Closed-walk bounds for the Kitaev model on a modulated honeycomb lattice, K = (3, 1, 2)

Spins 1/2, with their three Pauli matrices Γ, sit on an infinite honeycomb lattice with a periodic pattern of couplings. Its 2D cell has eight sites (A1 to A6, B1, B2), and B1(−1,1) is B1 shifted by (−1,1) cells. Each cell's twelve bonds form three symmetry classes:
class 1, K₁ = 3: A1–A3, A2–A4, A5–A6 (making dimers)
class 2, K₂ = 1: A1–A2, A3–A6, A4–A5 (making dimers)
class 3, K₃ = 2: A1–B2, A2–B1, A3–B1(−1,1), A4–B2(0,−1), A5–B1(−1,0), A6–B2(−1,0) (making three-arm stars)
A site uses a different Γ for each of its bonds in H = Σ K ΓᵢΓⱼ. Bound the ground-state energy per site, e, without assuming a flux sector.

Bounds are rounded outwards (lower ones down, upper ones up), and any percentage after “over” down. Gaps come from the printed bounds.

Kitaev's mapping turns H into free Majorana fermions with conserved bond signs uᵢⱼ = −uⱼᵢ = ±1. For the best signs, e = −⟨|ε|⟩/2, averaged over the eigenvalues ε of Mᵢⱼ = iKuᵢⱼ. Row sums show |ε| ≤ 6. The moments μₙ = ⟨εⁿ⟩ count closed walks, and odd loops cancel against their reverses. Let w₁, w₂, w₃, w₄, w₅ be the mean product of iu around these loops, from −1 (π flux) to 1:
w₁: A1–A2–B1–A5(1,0)–A6(1,0)–B2, three hexagons a cell
w₂: A1–A2–A4–A5–A6–A3, one hexagon a cell
w₃: A1–A3–A6–A5–A4–A2–B1–A5(1,0)–A6(1,0)–B2, three decagons a cell
w₄: A1–A2–B1–A5(1,0)–A6(1,0)–B2–A4(0,1)–A5(0,1)–B1(−1,1)–A3, six decagons a cell
w₅: A1–A2–A4–A5–A6–A3–B1(−1,1)–A5(0,1)–A4(0,1)–B2, three decagons a cell
With ΣK² = 14 at A1 and 12 at B1,
  μ₂ = 27/2
  μ₄ = 561/2
  μ₆ = 6663 + 216w₁ + (81/2)w₂
  μ₈ = 339897/2 + 15552w₁ + 2916w₂
  μ₁₀ = 4528581 + 762120w₁ + (285525/2)w₂ + 9720w₃ + 8640w₄ + 1080w₅

Cauchy–Schwarz gives e ≥ −√μ₂/2 ≥ −1.8372. An even polynomial that touches t = |ε| from above at 2 and 5 uses more:
  5900 + 2211t² − 68t⁴ + t⁶ − 6860t = (t − 2)²(t − 5)²(59 + 14t + t²) ≥ 0.
Averaging gives 6860⟨|ε|⟩ ≤ 46675/2 + 216w₁ + (81/2)w₂, which is at most 23594, at w₁ = 1 and w₂ = 1. So e ≥ −11797/6860 > −1.7197.

For a trial sector, take u = 1 along each bond as listed, but −1 on A5–A6, repeated in every cell. Then w₁ = 1, w₂ = 1, w₃ = 1, w₄ = 1 and w₅ = 1, and this sector has μ₄ = 561/2 and μ₆ = 13839/2. Hölder's inequality gives e ≤ −√(μ₂³/μ₄)/2 ≤ −1.4808, and polynomials under |ε| of degree 8, 12, 16 and 60 give −1.6054, −1.6338, −1.6512 and −1.6724. An uncertified band sum is −1.6731.

Any even polynomial above |ε| on [0, 6] bounds e from below once every loop is given its worst flux. A linear program picks one of each degree, and Sturm's theorem checks it. The last two columns describe the uncertified optimum, and like the gap they use the loop relations.
degree | loop types | e ≥ | with loop relations | relative gap to −1.6724 | touches at t | w₁, w₂, w₃, w₄
2 | 0 | −1.8372 | −1.8372 | 9.9% | 3.7 | –
4 | 0 | −1.7531 | −1.7531 | 4.8% | 3.0, 6.0 | –
6 | 2 | −1.7145 | −1.7145 | 2.5% | 2.4, 5.1 | 1, 1
8 | 2 | −1.6989 | −1.6989 | 1.6% | 2.0, 4.5, 6.0 | 1, 1
10 | 5 | −1.6875 | −1.6875 | 0.90% | 1.6, 3.9, 5.6 | 1, 1, 1, 1
12 | 7 | −1.6828 | −1.6819 | 0.57% | 1.4, 3.6, 5.2, 6.0 | 1, 1, 1, 1
14 | 22 | −1.6797 | −1.6786 | 0.37% | 1.2, 3.3, 4.8, 5.8 | 1, 1, 1, 1
16 | 37 | −1.6790 | −1.6772 | 0.29% | 1.1, 3.2, 4.5, 5.5, 6.0 | 1, 1, 1, 1
18 | 111 | −1.6787 | −1.6764 | 0.24% | 1.1, 3.0, 4.1, 5.2, 5.8 | 1, 1, 1, 1
Loops of types 1 and 2 merge into one of type 5, whose sign is their product. That relation requires w₁ + w₂ − w₅ ≤ 1. Without the relations, the optimum at degree 12 has w₁ = 1, w₂ = 1 and w₅ = −1, which makes the left side 3.

The best lower bound is the table's entry for degree 18 with loop relations, from a separate polynomial that isn't printed. So −1.6764 ≤ e ≤ −1.6724. At degree 18 with the loop relations, w₁ ≤ 0.71 would force e ≥ −1.6722, so over 85% of those hexagons have zero flux; and w₂ ≤ 0.33 would force e ≥ −1.6723, so over 66% of those hexagons have zero flux; and w₃ ≤ 0.33 would force e ≥ −1.6723, so over 66% of those decagons have zero flux. Only w₁, w₂ and w₃ were tested in this way.